Bose–Hubbard model on the anisotropic triangular lattice at filling 3

Each site of the infinite anisotropic triangular lattice (parallel chains, joined by zigzag bonds) holds any number of bosons, n = b†b. A site has 2 chain bonds and 4 zigzag bonds.
H = −Σ_chain K_ij − ½ Σ_zigzag K_ij + Σ u_i, with K_ij = b_i†b_j + h.c. and u = 8n(n − 1).
Bound e, the lowest energy per site at mean density ⟨n⟩ = 3.

Bounds and percentage ranges are rounded outwards (lower ends down, upper ends up). Gaps and other percentages come from the printed numbers.

Anderson's bound writes H as a sum of overlapping cluster Hamiltonians h, each at least its lowest level. A chemical potential handles the density: replacing u by v = u − 33n shifts e by −99. Each h conserves N = Σ n, so small N can be diagonalized (levels at or near the minimum are rounded down, to certified floors). For the tail of large N, h is bounded by a sum of one-site floors, since ±K_ij ≤ n_i + n_j.
A chain bond has h = −K₁₂ + ¼(v₁ + v₂). On |3, 3⟩, |4, 2⟩, |5, 1⟩, |6, 0⟩ (symmetrized) it is [−51/2, −2√6, 0, 0; −2√6, −43/2, −√10, 0; 0, −√10, −19/2, −√6; 0, 0, −√6, 21/2]. For N = 0…6 the lowest levels are 0, −9.25, −17.328, −23.042, −27.057, −28.945, −28.9582. For whole n the floor is 2n² − 11.25n ≥ 2.7n − 23.85 on each end, so h ≥ 2.7N − 47.7, which is at least −28.8 from N = 7 on.
A zigzag bond has 1/2 times the h of a chain bond.
So e ≥ 99 − 28.9582 + 2 × (−14.4791) ≥ 41.083.

For the star of bonds around a site, let h be 0.58u − 21.6n at the centre, plus the mean of 0.22u − 8n − K over its 2 chain neighbours, plus the mean of 0.2u − 7.2n − K over its 4 zigzag neighbours. For N = 0…24 the lowest levels are 0, −21.641, −34.086, −39.012, −43.311, −46.964, −49.782, −52.171, −54.324, −56.319, −58.17, −59.864, −61.367, −62.691, −63.855, −64.865, −65.714, −66.394, −66.908, −67.261, −67.456, −67.4901, −67.357, −67.06, −66.601, and none is below −65.983 from there to N = 30. For whole n the floor is 4.64n² − 28.24n ≥ 2n − 48.96 on the centre, 0.88n² − 5.38n ≥ 2n − 15.44 on each of 2 tips and 0.4n² − 2.45n ≥ 2n − 12.3 on each of 4 tips, so h ≥ 2N − 129.04, which is at least −67.04 from N = 31 on. The stars add up to H with u replaced by u − 36.8n, so e ≥ 110.4 − 67.4901 ≥ 42.909.

Trial states bound e from above. The best Gutzwiller product of one-site states that was found has probabilities P(0), P(1), … ≈ <0.001, 0.009, 0.208, 0.571, 0.196, 0.015, 0.001, <0.001, … with |⟨b⟩| = 1.45. From its unrounded amplitudes, on-site energy 52.025 and hopping −8.467 give e ≤ 43.558. Products of clusters of 2 sites, holding 1/2 of the chain bonds, give 43.491. Those of 3 sites, holding 2/3 of the chain bonds, give 43.467. Those of 4 sites, holding 3/4 of the chain bonds, give 43.455.

In the table, a cluster's bonds first have equal weights within a class, each with its share of its ends. Then each u, n and bond gets its own weight. The chemical potential is optimized for every entry. Sectors up to the listed N are certified one by one, on symmetric states, which hold the lowest level by Perron–Frobenius. Gaps from the reweighted bounds to 43.455 are relative to T = 8.52, the size of the hopping energy in the cluster product.
clusters | sites | N ≤ | states in the largest sector | e ≥ (equal) | e ≥ (reweighted) | gap | seconds
bonds | 2, 2 | 24 | 13 | 41.083 | 41.083 | 28% | 0.2
triangles | 3 | 12 | 49 | 42.000 | 42.017 | 17% | 0.2
two triangles on one bond | 4, 4 | 16 | 489 | 42.365 | 42.405 | 12% | 1
stars | 7 | 33 | 115203 | 42.891 | 42.913 | 6.4% | 150

Once averaged over the lattice's symmetries, a state has the same ⟨n⟩, ⟨u⟩ and ⟨K⟩ throughout each class, and reweighting exploits that. The optimum of the equally weighted stars has these uncertified averages:
part | averages | its best share of the class's u or K
α: 1 site of degree 6 | ⟨n⟩ = 3.00, ⟨u⟩ = 51.95 | 0.58
β: 2 sites of degree 1 | ⟨n⟩ = 3.00, ⟨u⟩ = 51.69 | 0.22
γ: 4 sites of degree 1 | ⟨n⟩ = 3.00, ⟨u⟩ = 51.28 | 0.20
2 chain bonds α–β | ⟨K⟩ = 4.52 | 1.00
4 zigzag bonds α–γ | ⟨K⟩ = 4.30 | 1.00
After reweighting, ⟨u⟩ = 51.74 on sites, ⟨K⟩ = 4.49 on chain bonds and ⟨K⟩ = 4.33 on zigzag bonds. Leaving the weights of n or of u unoptimized gives 42.895 or 42.891. With all weights free, also making equivalent sites agree on every P(n) up to n = 6 adds nothing visible. At the reweighted optimum (42.913) the 7-site cluster has N = 21, and P(n) ≈ <0.001, 0.008, 0.198, 0.593, 0.189, 0.012, <0.001, … on a site of degree 6, against <0.001, 0.009, 0.207, 0.575, 0.195, 0.014, <0.001, … in the cluster product. Thus 42.913 ≤ e ≤ 43.455, and the Gutzwiller bound is too high by 1.2% to 7.6% of T.

With the hopping scaled by s, using reweighted two triangles on one bond:
s | e ≥ | Gutzwiller e ≤ | its largest |⟨b⟩|
1/4 | 47.650 | 48.000 | 0
1/2 | 46.438 | 47.255 | 1.19
3/4 | 44.579 | 45.571 | 1.37
5/4 | 40.064 | 41.366 | 1.50
3/2 | 37.617 | 39.055 | 1.54
2 | 32.517 | 34.193 | 1.58
As e is concave in s, the true hopping energy at s = 1 is at least (32.517 − 43.455)/1 = −10.938 and at most (43.455 − 46.438)/0.5 = −5.966.